Intermediate Hamiltonians for the tanh-regularized Coulomb potential

In the continuum in three dimensions, H = −½∇² + V(r) in atomic units, with V(r) = −tanh(0.5r)/r. Bound the lowest level E with ℓ = 0 and with ℓ = 1, by splitting off a solvable Coulomb Hamiltonian H₀ and projecting the rest on N functions. Errors, in brackets, are relative to the binding energy.

Bounds are rounded outwards (lower ones down, upper ones up), and the Sturmians' κ and Z in the safe direction. Errors come from the printed numbers.

Write H = H₀ + W with W > 0. By Cauchy–Schwarz, W ≥ Σ|i⟩(B⁻¹)ᵢⱼ⟨j| for any N functions, where Bᵢⱼ = ⟨i|1/W|j⟩. Bazley takes H₀'s lowest eigenstates, so the levels are bounded below by those of an N×N matrix, but capped at the first level of H₀ that is left out. Ritz's upper bound uses ⟨i|W|j⟩ in place of B⁻¹. Integrals and eigenvalues are enclosed in interval arithmetic, and errors are measured from the middle of a validated node count's interval. The tables give that matrix's lowest eigenvalue, the cap, and the resulting bounds.

For ℓ = 0, −0.212522833 < E < −0.212522832, and the next level is between −0.08116 and −0.08115. The base potential −1.05/r leaves W = 1.05/r − tanh(0.5r)/r. H₀'s levels begin −0.55125, −441/3200 and −49/800, and its first two reduced radial functions are r e^(−21r/20) and (1 − 21r/40)r e^(−21r/40). In the first, ⟨1/W⟩ ≈ 5.56088, whose inverse 0.179828 replaces ⟨W⟩ ≈ 0.676984. For N = 2, with normalized functions, B ≈ [[5.56088, −7.67285], [−7.67285, 97.8984]] and B⁻¹ ≈ [[0.201633, 0.0158031], [0.0158031, 0.0114532]].
N | matrix's lowest | cap | lower | Ritz | lower, next level
1 | −0.3714 | −441/3200 | −0.372 (75%) | 0.126 (159%) | −0.1379 (70%)
2 | −0.3507 | −49/800 | −0.351 (65%) | −0.181 (15%) | −0.1253 (54%)
3 | −0.3447 | −441/12800 | −0.345 (62%) | −0.185 (13%) | −0.1237 (52%)
4 | −0.3422 | −0.02205 | −0.343 (61%) | −0.186 (12%) | −0.1231 (52%)
6 | −0.3401 | −9/800 | −0.341 (60%) | −0.187 (12%) | −0.1226 (51%)

The deeper base −4.5/r, tuned for N = 6, has the levels −81/8, −81/32 and −9/8. In its lowest state, ⟨1/W⟩ ≈ 0.0778501, whose inverse 12.8452 replaces ⟨W⟩ ≈ 19.7560. For N = 2, with normalized functions, B ≈ [[0.0778501, −0.0312893], [−0.0312893, 0.344644]] and B⁻¹ ≈ [[13.3317, 1.21035], [1.21035, 3.01143]].
N | matrix's lowest | cap | lower | Ritz | lower, next level
1 | 2.720 | −81/32 | −2.54 (1100%) | 9.64 (4640%) | −2.54 (3030%)
2 | 0.0204 | −9/8 | −1.125 (429%) | 0.195 (192%) | −1.13 (1290%)
3 | −0.2021 | −81/128 | −0.633 (198%) | −0.186 (12%) | −0.633 (680%)
4 | −0.21495 | −0.405 | −0.405 (91%) | −0.2107 (0.86%) | −0.405 (399%)
6 | −0.21504 | −81/392 | −0.2151 (1.2%) | −0.2109 (0.76%) | −0.207 (155%)
The cap sets the lower bound on E at N = 1, 2, 3 and 4.

Bound Coulomb states are not complete, but the Sturmians Sₙ, which are r e^(−κr) times Laguerre polynomials orthonormal in the weight 1/r, are. With a base −Z/r, they make H₀ + ½κ² diagonal, with entries κ(n + 1) − Z for n = 0, 1, …. Projecting W on Sₙ/r then proves E ≥ −½κ² if that diagonal plus B⁻¹ is positive, and no omitted entry is negative. Any Z ≥ 1 keeps W positive, and Z is taken about as large as the omitted entries allow. The Ritz column uses its own κ, at which −½κ² is its result. For N = 1, κ = 0.6534 and Z = 1.3 give the entries −0.6466 and 0.0068, and B⁻¹ ≈ 0.646732 lifts the first to 0.00013. For N = 2, κ = 0.65209 and Z = 1.95 give the entries −1.29791, −0.64582 and 0.00627. Then B ≈ [[0.7440928, −0.1341726], [−0.1341726, 0.8657889]], and the sum [[0.0846424, 0.214256], [0.214256, 0.542400]] has determinant 4.4×10⁻⁶.
N | κ | Z | lower | Sturmian Ritz | time
1 | 0.6534 | 1.3 | −0.21347 (0.45%) | −0.174 (18%) | 0.2 s
2 | 0.65209 | 1.95 | −0.212611 (0.041%) | −0.21233 (0.091%) | 0.4 s
3 | 0.651992 | 2.6 | −0.212547 (0.011%) | −0.21241 (0.053%) | 0.7 s
4 | 0.6519639 | 3.2 | −0.2125285 (0.0027%) | −0.212469 (0.025%) | 1 s
6 | 0.65195546 | 4.5 | −0.21252297 (0.000065%) | −0.2125206 (0.0011%) | 1.6 s
From below, one Sturmian beats the best result with six bound states.

For ℓ = 1, −0.107643648 < E < −0.107643647, and the next level is between −0.05019 and −0.05018. With the base −1.05/r, H₀'s levels begin −441/3200, −49/800 and −441/12800, and its first two reduced radial functions are r²e^(−21r/40) and (1 − 7r/40)r²e^(−7r/20). In the first, ⟨1/W⟩ ≈ 71.7763, whose inverse 0.0139322 replaces ⟨W⟩ ≈ 0.0435864. For N = 2, with normalized functions, B ≈ [[71.7763, −41.8805], [−41.8805, 234.001]] and B⁻¹ ≈ [[0.0155568, 0.00278428], [0.00278428, 0.00477181]].
N | matrix's lowest | cap | lower | Ritz | lower, next level
1 | −0.1239 | −49/800 | −0.124 (15%) | −0.094 (13%) | −0.0613 (22%)
2 | −0.1224 | −441/12800 | −0.123 (14%) | −0.1010 (6.2%) | −0.0564 (12%)
3 | −0.1218 | −0.02205 | −0.122 (13%) | −0.1021 (5.1%) | −0.0560 (12%)
4 | −0.1215 | −49/3200 | −0.122 (13%) | −0.1025 (4.8%) | −0.0558 (11%)
6 | −0.1213 | −441/51200 | −0.122 (13%) | −0.1028 (4.5%) | −0.0557 (11%)

The deeper base −3.7/r, tuned for N = 6, has the levels −1.71125, −1369/1800 and −0.4278125. In its lowest state, ⟨1/W⟩ ≈ 0.442012, whose inverse 2.26238 replaces ⟨W⟩ ≈ 2.99001. For N = 2, with normalized functions, B ≈ [[0.442012, −0.180261], [−0.180261, 1.22055]] and B⁻¹ ≈ [[2.40738, 0.355542], [0.355542, 0.871812]].
N | matrix's lowest | cap | lower | Ritz | lower, next level
1 | 0.5511 | −1369/1800 | −0.761 (607%) | 1.28 (1290%) | −0.761 (1420%)
2 | −0.0567 | −0.4278125 | −0.428 (298%) | −0.024 (78%) | −0.428 (753%)
3 | −0.10549 | −0.2738 | −0.274 (155%) | −0.1039 (3.5%) | −0.274 (446%)
4 | −0.1076574 | −1369/7200 | −0.191 (77%) | −0.107564 (0.074%) | −0.191 (281%)
6 | −0.1076732 | −0.106953 | −0.107674 (0.028%) | −0.107612 (0.029%) | −0.1070 (113%)
The cap sets the lower bound on E at N = 1, 2, 3 and 4.

With Sturmians, the entries are κ(n + 2) − Z. For N = 1, κ = 0.4655 and Z = 1.39 give the entries −0.459 and 0.0065, and B⁻¹ ≈ 0.459090 lifts the first to 0.000090. For N = 2, κ = 0.46415 and Z = 1.85 give the entries −0.9217, −0.45755 and 0.0066. Then B ≈ [[1.077582, −0.09056672], [−0.09056672, 1.069132]], and the sum [[0.0129580, 0.0791754], [0.0791754, 0.484495]] has determinant 9.3×10⁻⁶.
N | κ | Z | lower | Sturmian Ritz | time
1 | 0.4655 | 1.39 | −0.10835 (0.66%) | −0.1038 (3.6%) | 0.1 s
2 | 0.46415 | 1.85 | −0.107718 (0.069%) | −0.10695 (0.64%) | 0.4 s
3 | 0.464011 | 2.3 | −0.1076532 (0.0089%) | −0.10752 (0.11%) | 0.6 s
4 | 0.4639953 | 2.7 | −0.1076459 (0.0021%) | −0.107626 (0.016%) | 1 s
6 | 0.46399144 | 3.7 | −0.10764403 (0.00036%) | −0.1076424 (0.0012%) | 1.5 s
From below, three Sturmians beat the best result with six bound states.